Quantum energy of scalar vibrations on a two-dimensional net with coordination 5 and 7 at T = 1/10

The infinite net has sites A and B in each cell (r₁,r₂). The bonds are A–A(0,1), A–B, A–B(−1,0), A–B(0,−1), B–B(1,0), B–B(0,1) and their translates, where a bare letter means cell 0. Each site has one displacement u, with mass 4 on A and 1 on B and a pinning energy (1/2)u². Bonds have energy ½κ(u − u′)², with κ = 1 on every bond. With ħ and Boltzmann's constant 1, bound W, the excess of the quantum over the classical mean energy per mode.

Bounds are rounded outwards (lower ones down, upper ones up), and the gaps between them come from the printed numbers.

W is the mean of g = T(y coth y − 1), y = 5√x, over the eigenvalues x = ω² of D, the matrix of force constants with each row divided by the mass of its site. As a sum of 2Tx/(x + ν²) over Matsubara frequencies ν, g(x) has derivatives of alternating sign. The absolute entries of D map the site weights (1, 6) to (13/2, 75), at most 25/2 times as much, so x ≤ 25/2, and pinning gives x ≥ 1/4.

Site A has two springs to mass 4 and three springs to mass 1, so Dᵢᵢ = 3/2 and (D²)ᵢᵢ = (3/2)² + 2×1/16 + 3×1/4 = 25/8.
Site B has three springs to mass 4 and four springs to mass 1, so Dᵢᵢ = 8 and (D²)ᵢᵢ = 8² + 3×1/4 + 4×1 = 275/4.

For k = 0, 1, …, the moments mₖ = ⟨xᵏ⟩ begin 1, 19/4, 575/16, 10079/32, 749347/256, 14452427/512, 573788275/2048. The means of (25/2 − x)xᵏ begin 31/4, 375/16, 537/4, 258553/256, 133789/16, 148833075/2048. Those of (x − 1/4)xᵏ begin 9/2, 139/4, 19583/64, 729189/256, 28155507/1024, 69916981/256, and with both factors 43/2, 8217/64, 249961/256, 8303943/1024.

A Gauss, Radau or Lobatto rule replaces the spectrum by a few weighted nodes with the same moments up to order K, fixing none, one or both ends of x's range as nodes. The others are the roots of a polynomial that is orthogonal under the weight which vanishes at those ends. The rule integrates a Hermite interpolant of g, whose remainder has one sign, so rules with a node at 1/4 give lower bounds and the others upper bounds.
K = 1: Lobatto gives (31/49) g(1/4) + (18/49) g(25/2) ≈ 0.0970 + 0.6126, so W ≥ 0.709.
   Gauss gives g(19/4), so W ≤ 0.990.
K = 2: Radau gives (107/269) g(1/4) + (162/269) g(139/18) ≈ 0.0610 + 0.7765, so W ≥ 0.837.
   Radau gives (961/1175) g(375/124) + (214/1175) g(25/2) ≈ 0.6294 + 0.3037, so W ≤ 0.934.
K = 3: Lobatto gives 0.3259059 g(1/4) + 0.5755906 g(5.97166) + 0.09850352 g(25/2) ≈ 0.049991 + 0.645726 + 0.164281, so W ≥ 0.859.
   Gauss, from the roots of 3424x² − 36932x + 52377, gives 0.5866 g(1.680) + 0.4134 g(9.106) ≈ 0.3215 + 0.5824, so W ≤ 0.904.
K = 4: Radau, from the roots of 693728x² − 8949016x + 21935195, gives 0.2208 g(1/4) + 0.4420 g(3.290) + 0.3372 g(9.609) ≈ 0.0339 + 0.3567 + 0.4889, so W ≥ 0.879.
   Radau, from the roots of 2011632x² − 19172572x + 23134911, gives 0.53150 g(1.4175) + 0.42394 g(8.1134) + 0.04456 g(25/2) ≈ 0.2633 + 0.5614 + 0.0743, so W ≤ 0.899.

Gaps are relative to the last row's midpoint, W ≈ 0.895, and some odd K are skipped.
K | W ≥ | W ≤ | gap/W
5 | 0.8876 | 0.8969 | 1.0%
6 | 0.8925 | 0.8964 | 0.44%
7 | 0.8937 | 0.8958 | 0.23%
8 | 0.8943 | 0.8956 | 0.15%
10 | 0.89477 | 0.89520 | 0.048%
12 | 0.89502 | 0.89514 | 0.013%
14 | 0.895076 | 0.895116 | 0.0045%
16 | 0.895087 | 0.895103 | 0.0018%
18 | 0.8950955 | 0.8951001 | 0.00051%
20 | 0.8950978 | 0.8950994 | 0.00018%
These rules and 20 exact moments took 0.2 s. The Wigner–Kirkwood series begins with about 3.95833 − 49.9132 + 1041.56 − 24199.2 ≈ −23204, with growing terms. Over a range of T, K = 8 gives:
T | W ≥ | W ≤
2/5 | 0.633415 | 0.633422
1/5 | 0.79759 | 0.79793
1/10 | 0.8943 | 0.8956
1/20 | 0.9442 | 0.9456
1/40 | 0.9692 | 0.9706

The derivatives of √x and ln x alternate too, so the K = 20 rules put the zero-point energy per mode at 0.9950610 ≤ ⟨ω⟩/2 ≤ 0.9950646. Applied to T ln(2 sinh y), which includes the classical T ln(ω/T), they give the whole free energy per mode, 0.9950559 ≤ f ≤ 0.9950602.